Quenched free energy of a disordered Widom–Rowlinson chain

Two species share an infinite chain, one particle to a site, and unlike ones may not be neighbours. A step adds a site, with weight u or v for a particle of the first or second species, or w if it is empty. Steps are independently of type A with (v, w) = (4, 1) or B with (v, w) = (6, 3), equally likely, and u = 1 throughout. Bound γ = lim ⟨ln Z⟩/N = −βf per step.

Bounds are rounded outwards (lower ones down, upper ones up), as are the least and greatest ratios below. Gaps come from the printed numbers.

The state is the last site: empty, first or second species. From the old state (row) to the new (column), the transfer matrices are A = [1 1 4; 1 1 0; 1 0 4] and B = [3 1 6; 3 1 0; 3 0 6].

By Jensen, averaging Z itself bounds γ from above: (1/2)A + (1/2)B = [2 1 5; 2 1 0; 2 0 5] has the characteristic polynomial λ³ − 8λ² + 5λ + 10 and top eigenvalue 7.0969, so γ ≤ 1.9597. Multiplying each type's matrix by some c > 0 only adds ⟨ln c⟩ to γ, but can improve this annealed bound (Morita). Annealing shifts the types' frequencies to 0.357 and 0.643, and c = (7, 4) counters that. It gives [19 11 52; 19 11 0; 19 0 52]/2, with eigenvalue 35.9754, and subtracting (1/2) ln 7 + (1/2) ln 4 leaves γ ≤ 1.9168. Such weights on runs of 2, 3 and 4 steps give 1.9166023, 1.9166021 and 1.9166021. From below, ln Z is convex in the entries' logarithms, so each entry may be replaced by its geometric mean: [1.7321 1 4.8990; 1.7321 1 0; 1.7321 0 4.8990] has eigenvalue 6.7130, and γ ≥ 1.9040.

End the product of matrices with the column e = (3, 1, 3), which doesn't change γ. A step M after the k steps W multiplies Z by a weighted mean of the ratios of WMe's components to We's, whatever came earlier. So the mean logarithms of the least and greatest ratio bound γ.
k = 0: Ae = (16, 4, 15): 4 to 16/3; Be = (28, 10, 27): 9 to 10. So (1/2) ln 4 + (1/2) ln 9 ≤ γ ≤ (1/2) ln(16/3) + (1/2) ln 10, or 1.791 ≤ γ ≤ 1.989.
k = 1: AAe = (80, 20, 76): 5 to 76/15; ABe = (146, 38, 136): 136/15 to 19/2; BAe = (142, 52, 138): 71/14 to 26/5; BBe = (256, 94, 246): 82/9 to 47/5. So (1/4) ln 5 + (1/4) ln(136/15) + (1/4) ln(71/14) + (1/4) ln(82/9) ≤ γ ≤ (1/4) ln(76/15) + (1/4) ln(19/2) + (1/4) ln(26/5) + (1/4) ln(47/5), or 1.911 ≤ γ ≤ 1.941.
k = 2: AAAe = (404, 100, 384): 5 to 96/19; AABe = (728, 184, 690): 345/38 to 46/5; ABAe = (746, 194, 694): 347/68 to 373/73; ABBe = (1334, 350, 1240): 155/17 to 175/19; BAAe = (716, 260, 696): 5 to 116/23; BABe = (1292, 476, 1254): 209/23 to 119/13; BBAe = (1306, 478, 1254): 239/47 to 653/128; BBBe = (2338, 862, 2244): 374/41 to 431/47. So 1.9135 ≤ γ ≤ 1.9211.
k = 3: AAAAe = (2040, 504, 1940): 126/25 to 485/96; AAABe = (3672, 912, 3488): 109/12 to 228/25; AABAe = (3716, 940, 3522): 587/115 to 235/46; AABBe = (6644, 1684, 6294): 9.121 to 421/46; ABAAe = (3760, 976, 3500): 488/97 to 5.044; ABABe = (6784, 1768, 6308): 9.089 to 884/97; ABBAe = (6800, 1784, 6322): 892/175 to 5.099; ABBBe = (12176, 3200, 11314): 9.124 to 64/7; BAAAe = (3616, 1312, 3516): 328/65 to 293/58; BAABe = (6508, 2368, 6324): 527/58 to 592/65; BABAe = (6596, 2432, 6402): 97/19 to 608/119; BABBe = (11792, 4352, 11442): 9.124 to 64/7; BBAAe = (6584, 2408, 6324): 5.037 to 5.044; BBABe = (11876, 4352, 11400): 100/11 to 9.105; BBBAe = (11920, 4396, 11442): 5.098 to 5.100; BBBBe = (21340, 7876, 20478): 9.125 to 9.137. The unrounded ratios give 1.9161 ≤ γ ≤ 1.9179.

Gaps are relative to the plain annealed bound's excess over the last row's midpoint, 0.0431.
k | sequences | γ ≥ | γ ≤ | gap | time
3 | 16 | 1.9161 | 1.9179 | 4.2% | <0.01 s
4 | 32 | 1.91644 | 1.91691 | 1.1% | <0.01 s
5 | 64 | 1.91656 | 1.91669 | 0.30% | <0.01 s
6 | 128 | 1.916592 | 1.916622 | 0.070% | <0.01 s
7 | 256 | 1.9165997 | 1.9166072 | 0.017% | <0.01 s
8 | 512 | 1.9166014 | 1.9166034 | 0.0046% | <0.01 s
10 | 2,048 | 1.91660205 | 1.91660218 | 0.00030% | <0.01 s

The periodic chain AB = [18 2 30; 6 2 6; 15 1 30] grows at 1.9188 per step, above γ. Long pure stretches, with eigenvalues 5.0514 and 9.1265, give 1.9154, below γ.